Weighted cluster bounds for the depleted Kondo model on a chain with four-rings, pentagons and four sites per cell at n = 1

Spin-½ electrons move on an infinite one-dimensional lattice with sites A, B, C and D in each cell. Each site i of kind A or D also has a localized spin ½, labelled i′. Each cell's bonds, with the far end's cell offset in brackets, are of four types:
  α: A–D
  β: B–C
  γ: C–D, A–B(1)
  δ: B–B(1), C–C(1)
Coordination numbers are 2 for A and D, and 4 for B and C.

  H = −Σ_bonds t T_ij + Σ_sites J_K S_i·S_i′,

with T_ij = Σ_σ (c†_iσ c_jσ + h.c.), n_i = n_i↑ + n_i↓ and S_i the spin at i. Here t = 1; J_K = 3 on A and D; J_K = 0 on B and C. There is n = 1 electron per site, and e is the ground-state energy per site. How well do clusters of 2 to 6 sites, and stars, bound e from below?

Bounds are rounded outwards (lower ones down, upper ones up), and levels are rounded down unless marked “about”; a tiny safety margin can shift even round values. Unless stated otherwise, gaps and percentages come from the printed numbers.

Single bonds. Sharing each site's terms equally among its bonds writes H as a sum of two-site operators h.
  α, 1 per cell (1 = A, 2 = D): h = −T_12 + 1.5(S_1·S_1′ + S_2·S_2′). With N = 0 to 4 electrons the lowest levels are 0, −0.375 − 0.25√37 ≥ −1.8957, −2.7711, −0.375 − 0.25√37 ≥ −1.8957 and 0.
  β, 1 per cell (1 = B, 2 = C): h = −T_12. The levels are 0, −1, −2, −1 and 0.
  γ, 2 per cell (1 = C, 2 = D): h = −T_12 + 1.5 S_2·S_2′. The levels are 0, −0.5625 − 0.0625√337 ≥ −1.7099, −2.1557, −0.5625 − 0.0625√337 ≥ −1.7099 and 0.
  δ, 2 per cell (1 = B, 2 = B): the same h as β.
The minima add, so e ≥ [−2.7711 − 2 + 2 × (−2.1557) + 2 × (−2)]/4 ≥ −3.2707.

Stars. Give each site its own terms and half of each of its bonds. Its neighbours then enter through a single orbital 2, with hopping ½√(Σt²).
  A and D: Σt² = 2 × 1², so h = −√0.5 T_12 + 3 S_1·S_1′, with lowest levels 0, −1.125 − 0.125√113 ≥ −2.4538, −2.4959, −1.125 − 0.125√113 ≥ −2.4538 and 0 for N = 0 to 4.
  B and C: Σt² = 4 × 1², so h = −T_12, with lowest levels 0, −1, −2, −1 and 0 for N = 0 to 4.
So e ≥ [2 × (−2.4959) + 2 × (−2.0000)]/4 ≥ −2.2480.

Upper bounds come from trial states. Uncorrelated sites, filled at random so as to minimize just the on-site terms, have energy −1.125. A Fermi sea among frozen local spins (hardly any net spin) gives e ≤ −1.5643. Matrix-product states of bond dimension 16, 40 and 100 give e ≤ −1.9157, −1.9962 and −2.0267. A gap is the distance from a lower bound to −2.0267, relative to the energy −1.125 + 2.0267 = 0.9017 gained over the uncorrelated sites.

Anderson's clusters. Averaging a ground state over the lattice's symmetries keeps its energy and gives equivalent terms equal means. The equivalent sites are A ~ D and B ~ C. So if a cluster operator h has the same total coefficient, for each type of term, as one cell of H − μ Σ n_i, then 4e − 4μ = ⟨h⟩, which is at least the lowest level λ of h over all sectors of particle number and Sᶻ. Each bound has its own best μ, and a cluster's means refer to a mixture of the lowest states of h with the right density. Several clusters (I, II, …) may share h, and then their λ add. In equal sharing, each of them counts once for every symmetric copy that it has per cell. The table gives the lower bound on e when each total is shared equally, and when the shares are optimized. Sites are named by position, so B1 is site B of cell 1.
row | sites | shape | bonds | largest sector | equal weights | optimized | gap | seconds
(a) | A0 C0 D0; B0 C0 B1 | path; path | 1α 1γ; 1β 1δ | 28 | −2.8120 | −2.5741 | 61% | <0.1
(b) | A0 B0 C0 D0; B0 C0 B1 C1 | path; 4-ring | 1α 1β 1γ; 2β 2δ | 104 | −2.7965 | −2.4561 | 48% | 0.1
(c) | A0 B0 C0 D0; A0 B0 D0 B1 | path; path | 1α 1β 1γ; 1α 1γ 1δ | 104 | −2.8750 | −2.8175 | 88% | 0.2
(d) | A0 B0 C0 D0 B1 | 5-ring | 1α 1β 2γ 1δ | 325 | −2.4776 | −2.4628 | 48% | 0.3
(e) | A0 B0 C0 D0 B1 C1 | 4-ring, two 5-rings | 1α 2β 2γ 2δ | 1250 | −2.3389 | −2.3388 | 35% | 0.4
(f) | A0 B0 D0 B1 C1 B2 | tree | 1α 1β 1γ 2δ | 1250 | −2.2919 | −2.2118 | 21% | 0.5
With equal weights (c) loses to some smaller cluster. At equal size, optimized (f) beats (e) despite having fewer bonds.

Number the sites as listed, from 1. Row (a) has bonds α 13, γ 23 in I and β 12, δ 13 in II. Its optimized weights, at μ = 0, round to
  h on I = −T_13 − 2 T_23 + 6 S_3·S_3′.
  h on II = −T_12 − 2 T_13.
With 0, 1, 2, … electrons the lowest levels are about 0.00, −5.42, −5.824, −5.824, −5.824, −5.42, 0.00 on I; 0.00, −2.24, −4.472, −4.472, −4.472, −2.24, 0.00 on II. The proved minima give e ≥ [−5.8242 − 4.4722]/4 = −2.5741.

Row (b) has bonds α 14, β 23, γ 34 in I and β 12 34, δ 13 24 in II. Its optimized weights, at μ = 0, round to
  h on I = −T_14 − 2 T_34 + 6 S_4·S_4′.
  h on II = −(T_12 + T_34)/2 − 2(T_13 + T_24)/2.
The levels are about 0.00, −5.42, −5.824, −5.824, −5.824, −5.824, −5.824, −5.42, 0.00 on I; 0.00, −1.50, −3.00, −3.50, −4.000, −3.50, −3.00, −1.50, 0.00 on II. The proved minima give e ≥ [−5.8242 − 4.0001]/4 ≥ −2.4561.

Row (f) has bonds α 13, β 45, γ 14, δ 24 46. In its certificate, at μ = 0, h is the sum over rows of the coefficient times the average of the operators.
operators | equal share | mean at equal shares (uncertified) | optimized coefficient, rounded
S_i·S_i′ on A and D, total 6:
  S_1·S_1′ | 1/2 | −0.55 | 6
  S_3·S_3′ | 1/2 | −0.71 | 0
The terms that leave no choice add −T_13 − T_45 − 2 T_14 − 2(T_24 + T_46)/2.
The levels are about 0.00, −5.49, −7.25, −8.822, −8.847, −8.847, −8.847, −8.847, −8.847, −8.822, −7.25, −5.49, 0.00. The proved minimum gives e ≥ −8.8471/4 ≥ −2.2118. Equal weights let ⟨S_1·S_1′⟩ exceed ⟨S_3·S_3′⟩ by 0.16, and the optimum brings both to about −0.63.

Reweighting (f) gains 0.0801, or 30% of its gap at equal weights. By the unrounded bounds of separate runs, reweighting only S_i·S_i′ gives over 99% of that gain and only n_i gives under 1%.

The gap 0.1851 of (f) splits among the terms of H by the difference of their uncertified means:
term | coefficient per site | mean in the bound | in the best trial state | part of the gap
T_ij on α bonds | −0.25 | 0.511 | 0.434 | 0.019
T_ij on β bonds | −0.25 | 1.091 | 0.690 | 0.100
T_ij on γ bonds | −0.5 | 0.648 | 0.582 | 0.033
T_ij on δ bonds | −0.5 | 1.091 | 0.966 | 0.063
S_i·S_i′ on A and D | 1.5 | −0.628 | −0.648 | −0.030

Result: −2.2118 ≤ e ≤ −2.0267, a gap of 21%. The lower bound comes from row (f), as worked above. The best mean-field energy found, −1.5643, is too high by 0.4624 to 0.6475.